Temple's bound as a function of the coupling for a quadratic-plus-quartic potential in three dimensions

A particle in three dimensions has H = −∇² + V with V = r² + gP and P = r⁴ − 2r² (ħ²/2m = 1). E₀ is its lowest energy. Enclose E₀ by explicit functions of a small g ≥ 0.

Bounds are rounded outwards (lower ones down, upper ones up). Percentage gaps come from the rounded numbers as printed.

The ground state has no node, so work among radial states. Here ∇²ψ = ψ″ + 2ψ′/r, with weight r².

At g = 0, φ = e^(−r²/2) has energy 3 and the next level is 7. As
  P + 1 = r⁴ − 2r² + 1 = (r² − 1)² ≥ 0
the next level stays at or above 7 − g. Averaging over the normalized φ², ⟨rⁿ⁺²⟩/⟨rⁿ⟩ = (n + 3)/2, so ⟨r²⟩ = 3/2, ⟨r⁴⟩ = 15/4, ⟨r⁶⟩ = 105/8, ⟨r⁸⟩ = 945/16, ⟨r¹⁰⟩ = 10395/32, ⟨r¹²⟩ = 135135/64, ⟨r¹⁴⟩ = 2027025/128 and ⟨r¹⁶⟩ = 34459425/256. Then
  ⟨P⟩ = ⟨r⁴ − 2r²⟩ = 15/4 − 3 = 3/4
  ⟨P²⟩ = ⟨r⁸ − 4r⁶ + 4r⁴⟩ = 945/16 − 105/2 + 15 = 345/16
so for g < 16/7, Temple's inequality puts E₀ between η = 3 + 3g/4 and η − 21g²/(4 − 7g/4).

The state ψ = (1 + gh)φ with h = −r⁴/8 − r²/8 + 21/32 has ⟨h⟩ = 0 and cancels the first order, leaving (H − η)ψ = g²Rφ with R = (P − 3/4)h = −r⁸/8 + r⁶/8 + r⁴ − 39r²/32 − 63/128. Here
  ⟨h²⟩ = ⟨r⁸/64 + r⁶/32 − 19r⁴/128 − 21r²/128 + 441/1024⟩ = 945/1024 + 105/256 − 285/512 − 63/256 + 441/1024 = 123/128
  ⟨R⟩ = ⟨−r⁸/8 + r⁶/8 + r⁴ − 39r²/32 − 63/128⟩ = −945/128 + 105/64 + 15/4 − 117/64 − 63/128 = −69/16
  ⟨hR⟩ = ⟨r¹²/64 − 57r⁸/256 + 7r⁶/64 + 891r⁴/1024 − 189r²/256 − 1323/4096⟩ = 135135/4096 − 53865/4096 + 735/512 + 13365/4096 − 567/512 − 1323/4096 = 1479/64
  ⟨R²⟩ = ⟨r¹⁶/64 − r¹⁴/32 − 15r¹²/64 + 71r¹⁰/128 + 419r⁸/512 − 1311r⁶/512 + 513r⁴/1024 + 2457r²/2048 + 3969/16384⟩ = 34459425/16384 − 2027025/4096 − 2027025/4096 + 738045/4096 + 395955/8192 − 137655/4096 + 7695/4096 + 7371/4096 + 3969/16384 = 20997/16
So the squared norm is N = 1 + 123g²/128, and the form of H − η is q = 1479g³/64 − 69g²/16. With Δ = 4 − 7g/4, Temple's inequality reads (Δq − g⁴⟨R²⟩)/(ΔN − q) ≤ E₀ − η ≤ q/N while ΔN > q, that is
  (−69g²/4 + 6399g³/64 − 346305g⁴/256)/(4 − 7g/4 + 261g²/32 − 12693g³/512) ≤ E₀ − η ≤ (1479g³/64 − 69g²/16)/(1 + 123g²/128)
Both sides start with the second-order term −69g²/16.

The earlier formula gives the better lower bound at g = 1/9. At three couplings, the best bounds on E₀ and their gap as a share of the second-order term are
g | lower | upper | numerical (uncertified) | size of that term | gap
1/45 | 3.014711 | 3.014792 | 3.014756 | 0.00213 | 3.8%
1/18 | 3.0291 | 3.0324 | 3.0312 | 0.0133 | 25%
1/9 | 3.015 | 3.063 | 3.048 | 0.0532 | 90%